Testing the harmonic approximation for a quadratic-plus-sextic potential in three dimensions

(a) A particle in three dimensions has H = −∇² + V with V = 4r⁶ + 4r² (ħ²/2m = 1). E₀ is its lowest energy. Let C be the estimate of E₀ from the harmonic approximation at the minimum of V. Prove or refute the claim E₀ ≥ C.
(b) E₀ is its lowest energy with angular momentum ℓ = 1. The rest is as in (a).
(c) E₀ is its lowest energy with angular momentum ℓ = 3. The rest is as in (a).

Bounds are rounded outwards (lower ones down, upper ones up). Gaps and percentages come from the rounded numbers as printed.

(a) The ground state has no node, so work among radial states. Here ∇²ψ = ψ″ + 2ψ′/r, with weight r².

V is least at r = 0, where V ≈ 4r², a 3-dimensional oscillator. So C = 3·2 = 6.

For real W(r), integrating ‖ψ′ + Wψ‖² by parts gives H = A†A + U, with A = d/dr + W and U = V + div W − W², where div W = W′ + 2W/r (it is enough to treat ψ that vanish near r = 0). As A†A ≥ 0, E₀ ≥ inf U, and a number lies under U if the difference can be written with no negative term. With W = ar, U = 4r⁶ + (4 − a²)r² + 3a, and inf U is largest near a = 2.75. For W = 3r,
  div W = 9 and W² = 9r²
  U = 4r⁶ − 5r² + 9
  U − 27/4 = 4r⁶ − 5r² + 9/4 = 4r²(r² − 1/2)² + 4(r² − 3/4)² ≥ 0
so E₀ ≥ 27/4 = 6.75. That exceeds C, so the claim is true here.

Upper bound. The mean energy of any trial state is at least E₀. The state ψ = e^(−ar²/2) has ⟨rⁿ⁺²⟩/⟨rⁿ⟩ = (n + 3)/(2a), and kinetic energy 3a/2. So ⟨H⟩ = 3a/2 + 105/(2a³) + 6/a, which has a minimum near a = 3.53, and a = 7/2 gives E₀ ≤ 21/4 + 60/49 + 12/7 = 1605/196 < 8.189.

A more flexible state does better. Take ψ = (1 + 5r²/3)φ with φ = e^(−5r²/2), so that ψ′/φ = −25r³/3 − 5r/3. Averaging over the normalized φ², ⟨rⁿ⁺²⟩/⟨rⁿ⟩ = (n + 3)/10, so ⟨r²⟩ = 3/10, ⟨r⁴⟩ = 3/20, ⟨r⁶⟩ = 21/200, ⟨r⁸⟩ = 189/2000 and ⟨r¹⁰⟩ = 2079/20000. Then
  norm = ⟨25r⁴/9 + 10r²/3 + 1⟩ = 5/12 + 1 + 1 = 29/12
  kinetic = ⟨625r⁶/9 + 250r⁴/9 + 25r²/9⟩ = 175/24 + 25/6 + 5/6 = 295/24
  potential = ⟨100r¹⁰/9 + 40r⁸/3 + 136r⁶/9 + 40r⁴/3 + 4r²⟩ = 231/200 + 63/50 + 119/75 + 2 + 6/5 = 4321/600
and E₀ ≤ (295/24 + 4321/600)/(29/12) = 5848/725 < 8.067.

So 6.750 ≤ E₀ ≤ 8.067, a gap of 16% of the zero-point energy. Numerically (uncertified) E₀ ≈ 8.0398. On the same scale the lower bound misses it by 16%, and the upper bounds 8.189 and 8.067 by 1.9% and 0.34%. C = 6 lies below the numerical E₀ by 25% of that scale.

(b) Writing ψ = rYf(r), with Y a spherical harmonic, makes f a radial function in 5 dimensions, with ∇²f = f″ + 4f′/r and weight r⁴.

V is least at r = 0, where V ≈ 4r², a 5-dimensional oscillator. So C = 5·2 = 10.

For real W(r), integrating ‖f′ + Wf‖² by parts gives H = A†A + U, with A = d/dr + W and U = V + div W − W², where div W = W′ + 4W/r (it is enough to treat f that vanish near r = 0). With W = ar, U = 4r⁶ + (4 − a²)r² + 5a, and inf U is largest near a = 3.30. For W = 3r,
  div W = 15 and W² = 9r²
  U = 4r⁶ − 5r² + 15
  U − 51/4 = 4r⁶ − 5r² + 9/4 = 4r²(r² − 1/2)² + 4(r² − 3/4)² ≥ 0
so E₀ ≥ 51/4 = 12.75. That exceeds C, so the claim is true here.

Upper bound. The state f = e^(−ar²/2) has ⟨rⁿ⁺²⟩/⟨rⁿ⟩ = (n + 5)/(2a), and kinetic energy 5a/2. So ⟨H⟩ = 5a/2 + 315/(2a³) + 10/a, which has a minimum near a = 3.99, and a = 4 gives E₀ ≤ 10 + 315/128 + 5/2 = 1915/128 < 14.97.

A more flexible state does better. Take f = (1 + 11r²/6)φ with φ = e^(−11r²/4), so that f′/φ = −121r³/12 − 11r/6. Averaging over the normalized φ², ⟨rⁿ⁺²⟩/⟨rⁿ⟩ = (n + 5)/11, so ⟨r²⟩ = 5/11, ⟨r⁴⟩ = 35/121, ⟨r⁶⟩ = 315/1331, ⟨r⁸⟩ = 315/1331 and ⟨r¹⁰⟩ = 4095/14641. Then
  norm = ⟨121r⁴/36 + 11r²/3 + 1⟩ = 35/36 + 5/3 + 1 = 131/36
  kinetic = ⟨14641r⁶/144 + 1331r⁴/36 + 121r²/36⟩ = 385/16 + 385/36 + 55/36 = 5225/144
  potential = ⟨121r¹⁰/9 + 44r⁸/3 + 157r⁶/9 + 44r⁴/3 + 4r²⟩ = 455/121 + 420/121 + 5495/1331 + 140/33 + 20/11 = 69560/3993
and E₀ ≤ (5225/144 + 69560/3993)/(131/36) < 14.76.

So 12.75 ≤ E₀ ≤ 14.76, a gap of 14% of the height above the bottom of the well. Numerically (uncertified) E₀ ≈ 14.710. On the same scale the lower bound misses it by 13%, and the upper bounds 14.97 and 14.76 by 1.8% and 0.34%. C = 10 lies below the numerical E₀ by 32% of that scale.

(c) Writing ψ = r³Yf(r), with Y a spherical harmonic, makes f a radial function in 9 dimensions, with ∇²f = f″ + 8f′/r and weight r⁸.

V is least at r = 0, where V ≈ 4r², a 9-dimensional oscillator. So C = 9·2 = 18.

For real W(r), integrating ‖f′ + Wf‖² by parts gives H = A†A + U, with A = d/dr + W and U = V + div W − W², where div W = W′ + 8W/r (it is enough to treat f that vanish near r = 0). With W = ar, U = 4r⁶ + (4 − a²)r² + 9a, and inf U is largest near a = 4.21. For W = 4r,
  div W = 36 and W² = 16r²
  U = 4r⁶ − 12r² + 36
  U − 28 = 4r⁶ − 12r² + 8 = (r² − 1)²(4r² + 8) ≥ 0
so E₀ ≥ 28. That exceeds C, so the claim is true here.

Upper bound. The state f = e^(−ar²/2) has ⟨rⁿ⁺²⟩/⟨rⁿ⟩ = (n + 9)/(2a), and kinetic energy 9a/2. So ⟨H⟩ = 9a/2 + 1287/(2a³) + 18/a, which has a minimum near a = 4.78, and a = 5 gives E₀ ≤ 45/2 + 1287/250 + 18/5 = 3906/125 < 31.25.

A more flexible state does better. Take f = (1 + 2r²)φ with φ = e^(−3r²), so that f′/φ = −12r³ − 2r. Averaging over the normalized φ², ⟨rⁿ⁺²⟩/⟨rⁿ⟩ = (n + 9)/12, so ⟨r²⟩ = 3/4, ⟨r⁴⟩ = 11/16, ⟨r⁶⟩ = 143/192, ⟨r⁸⟩ = 715/768 and ⟨r¹⁰⟩ = 12155/9216. Then
  norm = ⟨4r⁴ + 4r² + 1⟩ = 11/4 + 3 + 1 = 27/4
  kinetic = ⟨144r⁶ + 48r⁴ + 4r²⟩ = 429/4 + 33 + 3 = 573/4
  potential = ⟨16r¹⁰ + 16r⁸ + 20r⁶ + 16r⁴ + 4r²⟩ = 12155/576 + 715/48 + 715/48 + 11 + 3 = 37379/576
and E₀ ≤ (573/4 + 37379/576)/(27/4) = 119891/3888 < 30.84.

So 28.00 ≤ E₀ ≤ 30.84, a gap of 9.2% of the height above the bottom of the well. Numerically (uncertified) E₀ ≈ 30.737. On the same scale the lower bound misses it by 8.9%, and the upper bounds 31.25 and 30.84 by 1.7% and 0.34%. C = 18 lies below the numerical E₀ by 41% of that scale.